A gap from dropping squares of the density: 4 electrons in 4 orbitals of nitrosamine with its N1–H5 bond stretched to 2.45 Å

Nitrosamine (H₂N₂O, SMILES NN=O, with its heavy atoms numbered from the left), with its N1–H5 bond stretched from 1.01 to 2.45 Å. Bond lengths in Å: N1–H4 1.02. We keep 4 electrons in 4 delocalized RHF/6-31G* orbitals, named by their main parts, and freeze the other 20. Filled in the mean field: 1 = σ(N1–H5) + σ(H4–N1–H5), 2 = σ(N1–H5) − σ(H4–N1–H5). Empty: 3 = σ*(N1–H5), 4 = σ*(N1–H4).
H = Σ h_pq E_pq + ½ Σ (pq|rs) (E_pq E_rs − δ_qr E_ps), where E_pq = a†_p↑ a_q↑ + a†_p↓ a_q↓. It is defined by these rounded integrals, in millihartree, with h_pq = h_qp and (pq|rs) = (qp|rs) = (rs|pq). Any others are small, and are set to zero.
h11 = −2567, h22 = −1781, h33 = −1426, h44 = −1363, h12 = 34, h13 = −115, h14 = −226, h23 = −379, h24 = 96, h34 = 10
(11|11) = 731, (11|22) = 459, (11|33) = 355, (11|44) = 641, (22|22) = 453, (22|33) = 416, (22|44) = 412, (33|33) = 483, (33|44) = 311, (44|44) = 654
(12|12) = 75, (13|13) = 41, (14|14) = 125, (23|23) = 165, (24|24) = 56, (34|34) = 22
(11|12) = −63, (11|13) = 32, (11|14) = 101, (11|23) = 173, (11|24) = −18, (11|34) = 16, (22|12) = 29, (22|13) = 39, (22|14) = 51, (22|23) = 76, (22|24) = −46, (22|34) = −22, (33|12) = 43, (33|13) = 23, (33|14) = 47, (33|23) = −40, (33|24) = −29, (33|34) = −26, (44|12) = −86, (44|13) = 1, (44|14) = 29, (44|23) = 153, (44|24) = 10, (44|34) = 24
(12|13) = 43, (12|14) = 15, (12|23) = −4, (12|24) = −24, (12|34) = −14, (13|14) = 27, (13|23) = 38, (13|24) = −17, (13|34) = −2, (14|23) = 32, (14|24) = −59, (14|34) = −23, (23|24) = −29, (23|34) = 1, (24|34) = 31

The aim is a proved window on the lowest singlet level, with a gap that comes from an operator below H whose levels can be written down. The exact low levels and their states were computed first, by diagonalization. No proof relies on them, but they were used to pose the problem, and help to choose where to start, which bounds to try or keep and when to stop. A ket such as |2ud0⟩ is the normalized, spin-adapted configuration with those occupations n1, n2, …, where u and d are single electrons that raise and lower the running spin by ½ (Condon–Shortley phases, creators in orbital order). Numbers are shown rounded, so 0.00 need not be exactly zero, and bounds are rounded outwards. Any number whose inputs aren't all shown comes from unrounded values, and a list of the lowest or largest may stop within a tie.

Setting up
E₁ ≤ E₂ ≤ … are the levels of H on the 20 singlet configurations of 4 electrons.
Measure energies from ⟨2200|H|2200⟩ = 2h11 + 2h22 + (11|11) + (22|22) + 4(11|22) − 2(12|12) = −2·2567 − 2·1781 + 731 + 453 + 4·459 − 2·75 = −5826. The mean field of |2200⟩, F_pq = h_pq + Σ_r n_r [(pq|rr) − ½(pr|rq)], has F11 = −993, F22 = −485, F33 = −90 and F44 = 562, with the rest at most 1 in size.
The lowest diagonal energies:
  |2200⟩ at 0
  ⟨2ud0|H|2ud0⟩ = F33 − F22 − (22|33) + 2(23|23) = −90 + 485 − 416 + 2·165 = 309
  ⟨2020|H|2020⟩ = 2F33 − 2F22 + (22|22) + (33|33) − 4(22|33) + 2(23|23) = −2·90 + 2·485 + 453 + 483 − 4·416 + 2·165 = 392
  ⟨u2d0|H|u2d0⟩ = F33 − F11 − (11|33) + 2(13|13) = −90 + 993 − 355 + 2·41 = 630

A trial state for E₁
Let ψ be the normalized lowest state in a trial space of selected configurations, with the mean μ (an upper bound), the residual r = (H − μ)ψ and the variance σ² = |r|². Select |2200⟩. Then μ = 0.0 and σ² = 68100. Adding a configuration f, with residual r and Δ = H_ff − μ, should lower μ by the second-order gain √(Δ²/4 + r²) − Δ/2 ≈ r²/Δ. Each addition cancels its share of σ², but brings new residuals.
Candidates to add:
  |2020⟩: r = 165, Δ = 392, gain 60, share 40%
  |uudd⟩: r = 85, Δ = 1379.5, gain 5.2, share 11%
  |ud02⟩: r = 83, Δ = 1865, gain 3.7, share 10%
  |0202⟩: r = 125, Δ = 2181, gain 7.1, share 23%
Add |2020⟩, |ud02⟩ and |0202⟩, the best three of these for μ. Then μ = −69.8 and σ² = 17800. Choosing by gain gives μ = −68.7, σ² = 19800. If the first level is E and the second is at least β > μ, then ⟨(H − E)(H − β)⟩ ≥ 0 gives Temple's bound E ≥ μ − σ²/(β − μ), whose last term is the loss.

Dropping every square
For any occupations ν, put ρ_pp = n_p − ν_p and, for p < q, ρ_pq = E_pq + E_qp. With a and b running over these pairs, H = c + Σ u_a ρ_a + W, where W = ½ Σ (a|b) ρ_a ρ_b and u_pq = h_pq + Σ_r [ν_r (pq|rr) − ½(pr|rq)]. Any part of W with a positive definite matrix is a sum of squares and can be dropped, as in Onsager's argument.
Take ν from |2200⟩, so that u_pq = F_pq + ½ Σ_r (ν_r − 1)(pr|rq):
  u11 = −993 + ½(731 + 75 − 41 − 125) = −673
  u22 = −485 + ½(75 + 453 − 165 − 56) = −331.5
  u33 = −90 + ½(41 + 165 − 483 − 22) = −239.5
  u44 = 562 + ½(125 + 56 − 22 − 654) = 314.5
  u14 = 1 + ½(101 − 24 + 2 − 29) = 26
  u23 = 0 + ½(43 + 76 + 40 − 31) = 64
  u24 = −1 + ½(15 − 46 − 1 − 10) = −22
  u12 = −6.5, u13 = 13
There W has the mean ½ Σ (pq|pq)⟨ρ_pq²⟩ = 41 + 125 + 165 + 56 = 387, so c = −387. The rounded matrix (a|b) is positive definite, by an exact check, once 0.5 is added to each (pq|pq) with p < q. As ρ_pq² ≤ 4, this shows that W ≥ −½·0.5·4·6 = −6. That leaves the one-electron operator 1616 + Σ u_pq E_pq. Rotating the orbitals to diagonalize u turns its diagonal into −674.3, −364.5, −206.7 and 315.9. The lowest fillings in this sector:
  2200, one singlet: 1616 − 2·674.26 − 2·364.5 = −461.5
  2110, one singlet: −461.5 + 364.5 − 206.7 = −303.7
  2020, one singlet: −461.5 + 2·364.5 − 2·206.7 = −145.9
So E₁ ≥ −462 and E₂ ≥ −304. With β = −304, which isn't above μ, there's no bound yet.

Keeping squares within bonds
To keep more, split the orbitals into pieces, and keep back from W some squares within single pieces. Borrow ½ε ρ_pq² for each pair across pieces, with ε the least whole number that makes the rest positive definite given Σ ρ_pp = 0. For such a pair u ρ_pq − ½ε ρ_pq² ≥ −(|u| + ε) m, where m can be n_p + n_q, 2 or 4 − n_p − n_q, and we take these for ν_p + ν_q below, at and above 2. What remains is a sum of independent pieces, whose levels add.
The pieces are (1,4) and (2,3). With nothing kept, ε = 1 and level 2 is β = −379, with the second singlet of (2,3). Each round scans a grid of multiples for each square, and a grid of changes to all of them at once. Each row is the best of one scan.
Changing these multiples of squares, with any others as they were (a negative one is borrowed):
  10(ρ14 − 0.3(ρ44 − ρ11))²: ε = 2, β = −364
  10(ρ23 − 0.4(ρ33 − ρ22))²: ε = 3, β = −346
  −100(ρ11 + ρ44)²: ε = 1, β = −379
  15(ρ14 − 0.3(ρ44 − ρ11))², 15(ρ23 − 0.4(ρ33 − ρ22))² and −50(ρ11 + ρ44)²: ε = 6, β = −306
Keep 15(ρ14 − 0.3(ρ44 − ρ11))², 15(ρ23 − 0.4(ρ33 − ρ22))² and −50(ρ11 + ρ44)². Level 2 then has the second singlet of (2,3).
Changing these multiples of squares:
  5(ρ14 − 0.3(ρ44 − ρ11))²: ε = 2, β = −301
  25(ρ23 − 0.4(ρ33 − ρ22))²: ε = 12, β = −284
  −100(ρ11 + ρ44)²: ε = 5, β = −300
  20(ρ14 − 0.3(ρ44 − ρ11))², 20(ρ23 − 0.4(ρ33 − ρ22))² and −100(ρ11 + ρ44)²: ε = 9, β = −285
Keep 25(ρ23 − 0.4(ρ33 − ρ22))². Level 2 then has the second singlet of (2,3).
Changing these multiples of squares:
  5(ρ14 − 0.3(ρ44 − ρ11))²: ε = 7, β = −273
  20(ρ23 − 0.4(ρ33 − ρ22))²: ε = 8, β = −289
  −100(ρ11 + ρ44)²: ε = 8, β = −259
  20(ρ14 − 0.3(ρ44 − ρ11))², 30(ρ23 − 0.4(ρ33 − ρ22))² and −100(ρ11 + ρ44)²: ε = 14, β = −259
Keep 20(ρ14 − 0.3(ρ44 − ρ11))², 30(ρ23 − 0.4(ρ33 − ρ22))² and −100(ρ11 + ρ44)². Level 2 then has the second singlet of (2,3).
Changing these multiples of squares:
  5(ρ14 − 0.3(ρ44 − ρ11))²: ε = 7, β = −248
  35(ρ23 − 0.4(ρ33 − ρ22))²: ε = 18, β = −262
  −75(ρ11 + ρ44)²: ε = 16, β = −271
  25(ρ14 − 0.3(ρ44 − ρ11))², 35(ρ23 − 0.4(ρ33 − ρ22))² and −125(ρ11 + ρ44)²: ε = 20, β = −264
Keep 5(ρ14 − 0.3(ρ44 − ρ11))². Level 2 then has the second singlet of (2,3).
Keeping 5(ρ14 − 0.3(ρ44 − ρ11))² + 30(ρ23 − 0.4(ρ33 − ρ22))² − 100(ρ11 + ρ44)², an exact check allows ε = 7. The pairs across pieces take c to −485 and the u_pp to −659.5, −318, −246.5 and 307.5. Each piece's levels, for 0, 1, 2, … electrons:
  (1,4): 921; 565, 1536; singlets 9, 989, 1952 and triplet 969; 213, 1184; 217
  (2,3): 655; 351, 465; singlets 27, 229, 295 and triplet 91; −214, −100; −474
The lowest sums that can be a singlet:
  nothing excited: −485 + 8.88 + 26.65 = −449.5
  the second singlet of (2,3): −485 + 8.9 + 228.6 = −247.5
  the third singlet of (2,3): −485 + 8.9 + 295.2 = −180.9
So E₁ ≥ −450 and E₂ ≥ −248. With β = −248, which isn't above μ, there's no bound yet.

Keeping the Coulomb terms
For a diagonal bound, keep back C = ½κ Σ (pp|qq) ρ_pp ρ_qq − ½η Σ ρ_pp² from W, and borrow ½ε ρ_pq² for each p < q, with ε large enough that the rest is positive definite given Σ ρ_pp = 0. Since ρ_pq is at most m = 2 − |n_p + n_q − 2| in size, H is at least the diagonal B = c + Σ u_pp ρ_pp + C − Σ |u_pq| m − ½ε Σ m². Scan 21 pairs of κ and η. With β for level 2 of B, these rows have the best pair and some others:
  κ = 0 and η = 0: ε = 0.5, β = −519.5
  κ = 0.5 and η = 0: ε = 117.5, β = −1232
  κ = 0.8 and η = 0: ε = 547.5, β = −6055
  κ = 1 and η = 5: ε = 8141, β = −97166
  κ = 1 and η = 10: ε = 4002.5, β = −47514
  κ = 1 and η = 20: ε = 1933.5, β = −22706
  κ = 1 and η = 40: ε = 899.5, β = −10338
With κ = 0 and η = 0, an exact check allows ε = 0.5, and B is lowest in this sector for these occupations:
  2200, one singlet: −387 + 0 + 0 − 250 − 4 = −641
  2110, one singlet: −387 + 92 + 0 − 221.5 − 3 = −519.5
  2020, one singlet: −387 + 184 + 0 − 193 − 4 = −400
So E₁ ≥ −641 and E₂ ≥ −520. With β = −520, which isn't above μ, there's no bound yet.

Giving the squares back to the lowest configurations
On |2200⟩, |2ud0⟩, |2020⟩, |u2d0⟩, |ud20⟩ and |2u0d⟩, B is −641, −519.5, −400, −123, −2.5 and 89.5, whereas H_ff is 0, 309, 392, 630, 979 and 747. On the rest, B ≥ 209. Of six such sets of lowest configurations that were tried, this one best combines a wide gap with a small matrix.
Let i and j run over a model space, and on the span of the other configurations let H be at least a diagonal matrix with entries b_f > e. Completing the square in their amplitudes folds them into the effective Hamiltonian M_ij = H_ij − Σ_f H_if H_fj/(b_f − e) (Löwdin's partitioning). As H − e has no more negative eigenvalues than M − e, and M falls as e rises, level k is at least the lesser of e and M's k-th eigenvalue.
Fold into |2200⟩, |2ud0⟩, |2020⟩, |u2d0⟩, |ud20⟩ and |2u0d⟩, with b_f = B_f and e = 155. This e is a round value near the best one, which was found numerically. The largest terms:
  |20ud⟩: couplings −41, 17, −16, 24, −11, 108; H_ff = 793, b_f − e = 55
  |u20d⟩: couplings 1.4, 78, 0, 38, −1, −32; H_ff = 1164, b_f − e = 221
  |uudd⟩: couplings 85, −31, 55, −2.4, −69, 24; H_ff = 1379.5, b_f − e = 268.5
  |udud⟩: couplings −15, −13, −60, 18, −30, 41; H_ff = 1186.5, b_f − e = 268.5
  |u02d⟩: couplings 0, 81, −41, 29, 34, −38; H_ff = 1562, b_f − e = 405
  |0220⟩: couplings 41, −61, 75, −14, 157, 0; H_ff = 1682, b_f − e = 238
  |0u2d⟩: couplings 0, −27, 21, −66, −103, 41; H_ff = 2048, b_f − e = 801.5
Then:
  M11 = 0 − 41²/55 − 85²/268.5 − 125²/1236 − … = −92
  M22 = 309 − 78²/221 − 81²/405 − 61²/238 − … = 220
  M33 = 392 − 75²/238 − 60²/268.5 − 125²/1363 − … = 321
  M44 = 630 − 24²/55 − 38²/221 − 66²/801.5 − … = 592
  M16 = −1 + 41·108/55 − 85·24/268.5 − 56·78/663 + … = 72
M's lower triangle:
  |2200⟩: −92
  |2ud0⟩: 27, 220
  |2020⟩: 118, −131, 321
  |u2d0⟩: 29, −8, 24.4, 592
  |ud20⟩: −68, 35, −3.4, 258, 825
  |2u0d⟩: 72, −44, 31, −57, 38, 499
Its lowest eigenvalues are −150, 158, 342, 470 and 551.5. So E₂ ≥ 155. With β = 155, E₁ ≥ −69.8 − 17840/225 = −150.

Improving the trial state for E₁
Candidates to add:
  |2ud0⟩: r = 0.336·164 − 0.042·23 = 54.1, Δ = 379, gain 7.6, share 16%
  |20ud⟩: r = −0.94·41 + 0.34·16 + 0.042·60 = −31, Δ = 863, gain 1.1, share 5%
  |2002⟩: r = 0.94·56 + 0.042·201 − 0.34·22 − 0.054·75 = 50, Δ = 1735, gain 1.4, share 14%
  |ud20⟩: r = −0.94·53.7 − 0.336·26.9 − 0.042·22 = −60.4, Δ = 1049, gain 3.5, share 20%
  |uudd⟩: r = 0.94·85 − 0.34·55 − 0.054·55 − 0.042·69 = 55, Δ = 1449, gain 2.1, share 17%
  |02ud⟩: r = 0.94·38 − 0.054·27 + 0.042·11 = 35, Δ = 1766, gain 0.69, share 7%
  |0022⟩: r = −0.336·125 − 0.054·165 − 0.042·54 = −53, Δ = 2655, gain 1.1, share 16%
Add all but |20ud⟩ and |02ud⟩, the best five of these for the window. Then μ = −86.4 and σ² = 3990. So E₁ ≥ −86.36 − 3990/241 = −103.0. Choosing by gain gives μ = −85.8, σ² = 7220, E₁ ≥ −115.8. From here, aim for a window of at most 2 on E₁.
The largest |r| are 30 on |20ud⟩, 29 on |02ud⟩ and 27 on |0220⟩. Totals above each cut:
  above 30: one configuration, gain 1.0, share 23%
  above 20: four configurations, gain 2.3, share 79%
  above 10: seven configurations, gain 2.6, share 96%
  above 5: 10 configurations, gain 2.8, share 99.9%
This step's goal is to bring the window on E₁ below 1.8. Of the cuts on |r| that were tried (30, 20 and 10), take the highest that meets the goal. Add all above 10, and then any whose new residuals are above it, which takes the trial space from nine to 17 configurations. Then μ = −89.36 and σ² = 107. So E₁ ≥ −89.36 − 107/244 = −89.80.

Result
So E₁ lies in [−89.8, −89.36], a window of 0.44. Diagonalization gives E₁ = −89.466 and E₂ = 194 (computed).
Temple's loss with each β, for the states with σ² = 17840 and 107:
  no squares kept, β = −304: no bound
  squares within bonds, β = −248: no bound
  Coulomb terms, β = −520: no bound
  folding, β = 155: 79 and 0.44
  the exact E₂, β = 194: 68 and 0.38

A second case: two N–H σ bonds of nitrosamine with its N1–H5 bond stretched to 1.15 Å

Nitrosamine (H₂N₂O, SMILES NN=O, with its heavy atoms numbered from the left), with its N1–H5 bond stretched from 1.01 to 1.15 Å. Bond lengths in Å: N1–H4 1.02. We keep 4 electrons in 4 localized RHF/6-31G* orbitals, and freeze the other 20. Filled in the mean field: 1 = σ(N1–H4), 2 = σ(N1–H5). Empty: 3 = σ*(N1–H5), 4 = σ*(N1–H4).
Now H has these integrals:
h11 = −2592, h22 = −2455, h33 = −1564, h44 = −1483, h12 = −207, h13 = −30, h14 = −279, h23 = −300, h24 = −26, h34 = −31
(11|11) = 782, (11|22) = 462, (11|33) = 431, (11|44) = 680, (22|22) = 728, (22|33) = 649, (22|44) = 430, (33|33) = 648, (33|44) = 400, (44|44) = 662
(12|12) = 19, (13|13) = 22, (14|14) = 165, (23|23) = 171, (24|24) = 21, (34|34) = 18
(11|12) = 15, (11|13) = −18, (11|14) = 68, (11|23) = 126, (11|24) = 31, (11|34) = −10, (22|12) = 29, (22|13) = 33, (22|14) = 112, (22|23) = 65, (22|24) = −17, (22|34) = −11, (33|12) = 16, (33|13) = 27, (33|14) = 104, (33|23) = 4, (33|24) = −16, (33|34) = −12, (44|12) = 6, (44|13) = −16, (44|14) = 10, (44|23) = 115, (44|24) = 26, (44|34) = −11
(12|13) = 16, (12|14) = 19, (12|23) = 17, (12|24) = 12, (12|34) = 11, (13|14) = 2, (13|23) = −8, (13|24) = 10, (13|34) = 15, (14|23) = 54, (14|24) = −12, (14|34) = −14, (23|34) = −14, (24|34) = 16

The aim is a proved window on the lowest singlet level, with a gap that comes from an operator below H whose levels can be written down. Again the exact levels and states were used to pose the problem, and help to choose where to start, which bounds to try or keep and when to stop.

Setting up
E₁ ≤ E₂ ≤ … are the levels of H on the 20 singlet configurations of 4 electrons.
Measure energies from ⟨2200|H|2200⟩ = 2h11 + 2h22 + (11|11) + (22|22) + 4(11|22) − 2(12|12) = −2·2592 − 2·2455 + 782 + 728 + 4·462 − 2·19 = −6774. The mean field of |2200⟩ has F11 = −905, F22 = −822, F33 = 403, F44 = 551, F12 = −163 and F34 = −75, with the rest at most 1 in size.
The lowest diagonal energies:
  |2200⟩ at 0
  ⟨2ud0|H|2ud0⟩ = F33 − F22 − (22|33) + 2(23|23) = 403 + 822 − 649 + 2·171 = 918 (σ(N1–H5) → σ*(N1–H5))
  ⟨u2d0|H|u2d0⟩ = F33 − F11 − (11|33) + 2(13|13) = 403 + 905 − 431 + 2·22 = 921 (σ(N1–H4) → σ*(N1–H5))
  ⟨2u0d|H|2u0d⟩ = F44 − F22 − (22|44) + 2(24|24) = 551 + 822 − 430 + 2·21 = 985 (σ(N1–H5) → σ*(N1–H4))

A trial state for E₁
Select |2200⟩. Then μ = 0.0 and σ² = 67700.
Candidates to add:
  |2020⟩ (σ(N1–H5)² → σ*(N1–H5)²): r = 171, Δ = 1572, gain 18, share 43%
  |uudd⟩ (σ(N1–H4) σ(N1–H5) → σ*(N1–H5) σ*(N1–H4)): r = 76, Δ = 1884.5, gain 3.1, share 9%
  |udud⟩: r = −64, Δ = 1579.5, gain 2.6, share 6%
  |0202⟩ (σ(N1–H4)² → σ*(N1–H4)²): r = 165, Δ = 1966, gain 14, share 40%
Add |2020⟩ and |0202⟩, the best two of these for μ. Then μ = −31.86 and σ² = 11100.

Dropping every square
Take ν from |2200⟩, so that u_pq = F_pq + ½ Σ_r (ν_r − 1)(pr|rq):
  u11 = −905 + ½(782 + 19 − 22 − 165) = −598
  u22 = −822 + ½(19 + 728 − 171 − 21) = −544.5
  u33 = 403 + ½(22 + 171 − 648 − 18) = 166.5
  u44 = 551 + ½(165 + 21 − 18 − 662) = 304
  u12 = −163 + ½(15 + 29 + 8 + 12) = −131
  u14 = 1 + ½(68 + 12 − 15 − 10) = 28.5
  u23 = 1 + ½(16 + 65 − 4 − 16) = 31.5
  u13 = −6, u24 = −5, u34 = −62.5
There W has the mean ½ Σ (pq|pq)⟨ρ_pq²⟩ = 22 + 165 + 171 + 21 = 379, so c = −379. The matrix (a|b) is positive definite, by an exact check, so W ≥ 0. That leaves the one-electron operator 1906 + Σ u_pq E_pq. Rotating the orbitals to diagonalize u turns its diagonal into −705.6, −439.3, 143.4 and 329.5. The lowest fillings in this sector:
  2200, one singlet: 1906 − 2·705.6 − 2·439.35 = −383.9
  2110, one singlet: −383.9 + 439.35 + 143.44 = 198.9
  2101, one singlet: −383.9 + 439.3 + 329.5 = 384.9
So E₁ ≥ −384 and E₂ ≥ 198. With β = 198, E₁ ≥ −31.86 − 11100/230 = −81.

Keeping squares within bonds
The pieces are (1,4) and (2,3). With nothing kept, ε = 0 and level 2 is β = 114, with the second singlet of (2,3).
Changing these multiples of squares:
  40(ρ14 − 0.2(ρ44 − ρ11))²: ε = 1, β = 186
  40(ρ23 − 0.2(ρ33 − ρ22))²: ε = 1, β = 204
  −50(ρ11 + ρ44)²: ε = 0, β = 114
  25(ρ14 − 0.2(ρ44 − ρ11))², 25(ρ23 − 0.2(ρ33 − ρ22))² and 50(ρ11 + ρ44)²: ε = 1, β = 263
Keep 25(ρ14 − 0.2(ρ44 − ρ11))², 25(ρ23 − 0.2(ρ33 − ρ22))² and 50(ρ11 + ρ44)². Level 2 then has the second singlet of (2,3). Another round finds nothing worth keeping.
Keeping 25(ρ14 − 0.2(ρ44 − ρ11))² + 25(ρ23 − 0.2(ρ33 − ρ22))² + 50(ρ11 + ρ44)², an exact check allows ε = 1. The pairs across pieces take c to −405 and the u_pp to −466, −412.5, 103 and 240.5. Each piece's levels, for 0, 1, 2, … electrons:
  (1,4): 1136; 542, 1257; singlets 47, 811, 1481 and triplet 710.5; 316, 1031; 685
  (2,3): 829; 438, 962; singlets 46, 621, 1099 and triplet 519.5; 129, 653; 210
The lowest sums that can be a singlet:
  nothing excited: −405 + 47.4 + 46 = −311.6
  the second singlet of (2,3): −405 + 47.4 + 621 = 263.4
  one electron in (1,4) and three electrons in (2,3): −405 + 541.9 + 128.75 = 265.65
So E₁ ≥ −312 and E₂ ≥ 263. With β = 263, E₁ ≥ −31.86 − 11110/294.9 = −69.6.

Keeping the Coulomb terms
Scan 21 pairs of κ and η. With β for level 2 of B, these rows have the best pair and some others:
  κ = 0 and η = 0: ε = 0, β = 7.5
  κ = 0.5 and η = 0: ε = 22, β = −105
  κ = 0.8 and η = 0: ε = 217.5, β = −1839
  κ = 1 and η = 5: ε = 3369, β = −39651
  κ = 1 and η = 10: ε = 1635, β = −18853
  κ = 1 and η = 20: ε = 768.5, β = −8475
  κ = 1 and η = 40: ε = 337.5, β = −3343
With κ = 0 and η = 0, an exact check allows ε = 0, and B is lowest in this sector for these occupations:
  2200, one singlet: −379 + 0 + 0 − 142 + 0 = −521
  2110, one singlet: −379 + 711 + 0 − 324.5 + 0 = 7.5
  1210, one singlet: −379 + 764.5 + 0 − 275.5 + 0 = 110
So E₁ ≥ −521 and E₂ ≥ 7. With β = 7, E₁ ≥ −31.86 − 11100/38.9 = −318.

Giving the squares back to the lowest configurations
On |2200⟩, |2ud0⟩, |u2d0⟩, |2u0d⟩ and |u20d⟩, B is −521, 7.5, 110, 194 and 198.5, whereas H_ff is 0, 918, 921, 985 and 1106. On the rest, B ≥ 535. Of six such sets of lowest configurations that were tried, this one best combines a wide gap with a small matrix.
Fold into |2200⟩, |2ud0⟩, |u2d0⟩, |2u0d⟩ and |u20d⟩, with b_f = B_f and e = 530. This e is a round value near the best one, which was found numerically. The largest terms:
  |2020⟩: couplings 171, −85, −24, −20, 0; H_ff = 1572, b_f − e = 6
  |ud20⟩: couplings 11, 22, 137, −15, 14; H_ff = 1695, b_f − e = 108.5
  |uudd⟩: couplings 76, −12, 17, 21, −12; H_ff = 1884.5, b_f − e = 175
  |udud⟩: couplings −64, 2.8, 57, 56, 7.1; H_ff = 1579.5, b_f − e = 175
  |ud02⟩: couplings 17, 14, −16, 113, 24; H_ff = 1938, b_f − e = 383.5
  |0202⟩: couplings 165, 0, −20, −27, −81; H_ff = 1966, b_f − e = 388
Then:
  M11 = 0 − 171²/6 − 165²/388 − 76²/175 − … = −5006
  M22 = 918 − 85²/6 − 165²/1281.5 − 98²/1090.5 − … = −324
  M33 = 921 − 137²/108.5 − 24²/6 − 65²/211 − … = 599
  M44 = 985 − 20²/6 − 113²/383.5 − 67²/192.5 − … = 827
  M12 = 1 + 171·85/6 + 76·12/175 + 22·23/211 + … = 2424
M's lower triangle:
  |2200⟩: −5006
  |2ud0⟩: 2424, −324
  |u2d0⟩: 687.4, −228, 599
  |2u0d⟩: 580, −345, −60, 827
  |u20d⟩: 40, 66, −89, 128, 1046
Its eigenvalues are −6177, 567, 730, 891 and 1131. So E₂ ≥ 530. With β = 530, E₁ ≥ −31.86 − 11100/562 = −51.7.

Improving the trial state for E₁
Candidates to add:
  |ud20⟩ (σ(N1–H4) σ(N1–H5) → σ*(N1–H5)²): r = 0.106·215 + 0.991·11 = 34, Δ = 1727, gain 0.67, share 10%
  |uudd⟩: r = 0.991·76 − 0.106·94 − 0.082·94 = 58, Δ = 1916, gain 1.8, share 30%
  |udud⟩: r = −0.991·64 + 0.106·32 + 0.082·32 = −57.4, Δ = 1611, gain 2.0, share 30%
  |ud02⟩ (σ(N1–H4) σ(N1–H5) → σ*(N1–H4)²): r = 0.0818·218 + 0.991·16.97 = 34.6, Δ = 1970, gain 0.61, share 11%
  |0220⟩: r = 0.991·22 − 0.11·19 − 0.082·18 = 18, Δ = 2398, gain 0.14, share 3%
  |0022⟩ (σ(N1–H4)² σ(N1–H5)² → σ*(N1–H5)² σ*(N1–H4)²): r = −0.1057·165 − 0.0818·171 = −31.43, Δ = 3586, gain 0.28, share 9%
Add all but |ud20⟩ and |0220⟩, the best four of these for the window. Then μ = −36.04 and σ² = 2180. So E₁ ≥ −36.036 − 2183/566 = −39.90. Choosing by gain gives μ = −36.24, σ² = 2580, E₁ ≥ −40.80. From here, aim for a window of at most 1 on E₁.
The largest |r| are 30 on |ud20⟩, 22 on |2002⟩ and 19 on |0220⟩. This step's goal is to bring the window on E₁ below 0.92. Of the cuts on |r| that were tried (30, 20 and 10), take the highest that meets the goal. Add all above 20, and then any whose new residuals are above it, which takes the trial space from seven to 10 configurations. Then μ = −37.00 and σ² = 349. So E₁ ≥ −36.996 − 349/567 = −37.62.

Result
So E₁ lies in [−37.62, −36.99], a window of 0.63. Diagonalization gives E₁ = −37.221 and E₂ = 693 (computed).
Temple's loss with each β, for the states with σ² = 11100 and 349:
  no squares kept, β = 198: 48 and 1.5
  squares within bonds, β = 263: 38 and 1.2
  Coulomb terms, β = 7: 290 and 7.9
  folding, β = 530: 20 and 0.62
  the exact E₂, β = 693: 15 and 0.48